Error bounds on the dipole moment μ_z of 1,3-dimethylimidazolium

1,3-Dimethylimidazolium, C₅H₉N₂⁺, has the SMILES Cn1cc[n+](C)c1, whose order numbers its heavy atoms. Its heavy atoms are held planar, with these (x, y, z) in Å and their images under x → −x and y → −y: C1 (0, −2.48, −0.46), N2 (0, −1.09, 0.01), C3 (0, −0.68, 1.33), C7 (0, 0, −0.77), H on C1 (−0.89, −2.99, −0.09), H on C1 (0, −2.49, −1.55). The other hydrogens lie on the outer bisectors, with C–H = 1.09 Å. π means odd in x. Ĥ is the Coulomb Hamiltonian of 8 of its 10 valence π electrons (44 electrons in all are frozen) in 8 orbitals: π₂² π₃² π₄² π₅² of Hartree–Fock (RHF) in cc-pVDZ, and the 4 virtual π combinations closest to the STO-3G space. Its rounded integrals define a finite-basis problem, not the continuum one. Energies are in mEh, with totals counted from E(RHF) = −303.294 Eh. The Fock levels are π₂ −785 (32% on H), π₃ −715 (36% on H), π₄ −595 (33% each on N2 and N5), π₅ −523 (35% each on C3 and C4), π₆ 48 (53% on C7), π₇ 118 (44% each on C3 and C4), π₈ 472 and π₉ 472. Percentages are uncertified weights of orbitals on atoms (all H together) and, below, of vectors in excitations i → a of the RHF determinant (only the largest are listed).

ψ is the lowest of 900 ¹A₁ states (in C₂v), and A is the dipole moment μ_z, Σqz over all charges q, about the centre of nuclear charge (in D). Operators are projected on these states. Enclose ⟨A⟩ in ψ from the means E, a and standard deviations σ, Δ of Ĥ, A in trial states φ: configuration interaction truncated by excitation rank. A sharp floor under the second level may be used. Bounds are rounded outwards. Widths are taken from the printed bounds; other table entries, intermediate steps and diagnostics use unrounded values.

As an exception, ratios quoted in the text come from the printed numbers. Bounds on sin θ and the margin after ± are rounded up, and the worst-case cos θ down.

The one-electron matrix of A has the rounded eigenvalues −5.94, −5.07, 0.43, 0.7, 0.74, 2.3, 2.9, 3.72, and the frozen electrons add 0.05. Filling the unrounded ones from either end with 4 pairs gives A₋ = −19.8 ≤ A ≤ A₊ = 19.4. Shell by shell, RHF gives 0.047 (frozen electrons) + 2×1.451 (π₂) + 2×1.095 (π₃) + 2×0.203 (π₄) − 2×3.267 (π₅) ≈ −0.99. The determinant's Δ² = 2×2.70² (π₅ → π₆) + 2×1.78² (π₄ → π₇) + 2×0.970² (π₂ → π₉) + 2×0.949² (π₃ → π₈) + 2×0.829² (π₂ → π₇) + 2×0.550² (π₄ → π₉) + … ≈ 5.20², and its σ² = 234² is 18% π₅² → π₇², 13% π₂ π₃ → π₈ π₉ and 7.8% π₄ π₅ → π₆ π₇. The second ¹A₁ level (73% π₅ → π₆), rounded down, is β = 274. A verified Cholesky factorization of Ĥ − β plus a rank-one term proves that only ψ lies below it (this step needs the whole matrix, and is not timed below).

Write ψ = φ cos θ + χ sin θ, with χ ⊥ φ. Any admixture of levels above β adds to the spread of φ's energy, so (Temple, Eckart) tan θ ≤ σ/(β − E), which for CISD is 54.48/(274 + 46.9): at worst, sin θ = 0.1674 and cos θ = 0.9858. If B ⪰ 0 has mean b in φ, Cauchy–Schwarz gives ⟨B⟩ ≥ ⟨ψ|B|φ⟩²/b ≥ (b cos θ − Δ sin θ)²/b for a positive bracket (Weinhold). Here a = −0.89 and Δ = 4.688. For B = A + 19.8 the bracket is 18.91×0.9858 − 4.688×0.1674 = 17.86, so ⟨A⟩ ≥ −19.8 + 17.86²/18.91 ≈ −3.0. For B = 19.4 − A the bracket is 20.29×0.9858 − 4.688×0.1674 = 19.22, so ⟨A⟩ ≤ 19.4 − 19.22²/20.29 ≈ 1.2. Without Δ, the bound a ± (A₊ − A₋) sin θ = −0.89 ± 6.57 is 3.1 times as wide.

The same steps for each trial state, with the milliseconds taken to find it, give:
φ | dimension | ms | E | σ | a | Δ | sin θ ≤ | lower | upper
RHF | 1 | <0.1 | 0.0 | 234 | −0.99 | 5.20 | 0.649 | −13.5 | 12.2
CISD | 81 | 0.5 | −46.9 | 54.5 | −0.89 | 4.69 | 0.168 | −3.0 | 1.2
CISDT | 289 | 3 | −47.0 | 52.9 | −0.88 | 4.68 | 0.163 | −2.9 | 1.2
CISDTQ | 611 | 19 | −48.3 | 6.46 | −0.88 | 4.66 | 0.0201 | −1.08 | −0.68
CISDTQ5 | 819 | 51 | −48.3 | 6.08 | −0.88 | 4.66 | 0.0189 | −1.06 | −0.69
CISDTQ56 | 891 | 62 | −48.3 | 0.357 | −0.878 | 4.66 | 0.00111 | −0.888 | −0.867

The RHF value, −0.9907, is first excluded by CISDTQ56, and that proves that correlation in this space raises ⟨A⟩ by 0.102 to 0.124 D. ⟨A⟩ is negative, as CISDTQ is the first to prove. The width at CISDTQ56 is 19% of 0.113, the distance from RHF's −0.991 to the uncertified true −0.878.

Diagonalization (uncertified) gives E₀ = −48.29 and ⟨A⟩ = −0.8776, and locates the slack. For some of the trial states, the table compares the bound on sin θ that an exact E₀ would allow with the true value, and then shows what the error χ is made of and how much it changes ⟨A⟩:
φ | E − E₀ | Eckart's √((E − E₀)/(β − E₀)) | true sin θ | χ | cosine of χ and (A − a)φ | linear term, sin 2θ ⟨χ, Aφ⟩ | ⟨A⟩ − a
CISD | 1.4 | 0.067 | 0.028 | 84% quadruples | 0.036 | 0.0093 | 0.0096
CISDT | 1.3 | 0.064 | 0.026 | 94% quadruples | 0.020 | 0.0048 | 0.0053
CISDTQ | 0.012 | 0.0062 | 0.0019 | 84% 6-fold excitations | 0.0058 | 0.00010 | 0.00011
CISDTQ5 | 0.011 | 0.0058 | 0.0018 | 98% 6-fold excitations | 0.0034 | 5.6×10⁻⁵ | 6.0×10⁻⁵
CISDTQ56 | 2.6×10⁻⁵ | 0.00029 | 7.4×10⁻⁵ | 94% 8-fold excitations | 0.00065 | 4.4×10⁻⁷ | 4.4×10⁻⁷

At CISDT, the bound on sin θ is 6.3 times the truth: it allows for an error only 322 above E₀, while the root-mean-square excitation is 2020. For CISDT, (A − a)φ is 94% singles and χ mainly quadruples, and taking the two as parallel overstates the linear term 50-fold.

With CISDTQ56's sin θ ≤ 0.00111, other observables are bounded too:
observable | range | RHF | a | Δ | lower | upper
electron repulsion, Σ1/r_ij over pairs of the 8 active electrons (in Eh) | [5.73, 9.17] | 6.5679 | 6.4834 | 0.328 | 6.4826 | 6.4841
kinetic energy, ½Σp² over the 8 active electrons (in Eh) | [8.8, 19.5] | 9.8939 | 9.9919 | 1.16 | 9.9893 | 9.9946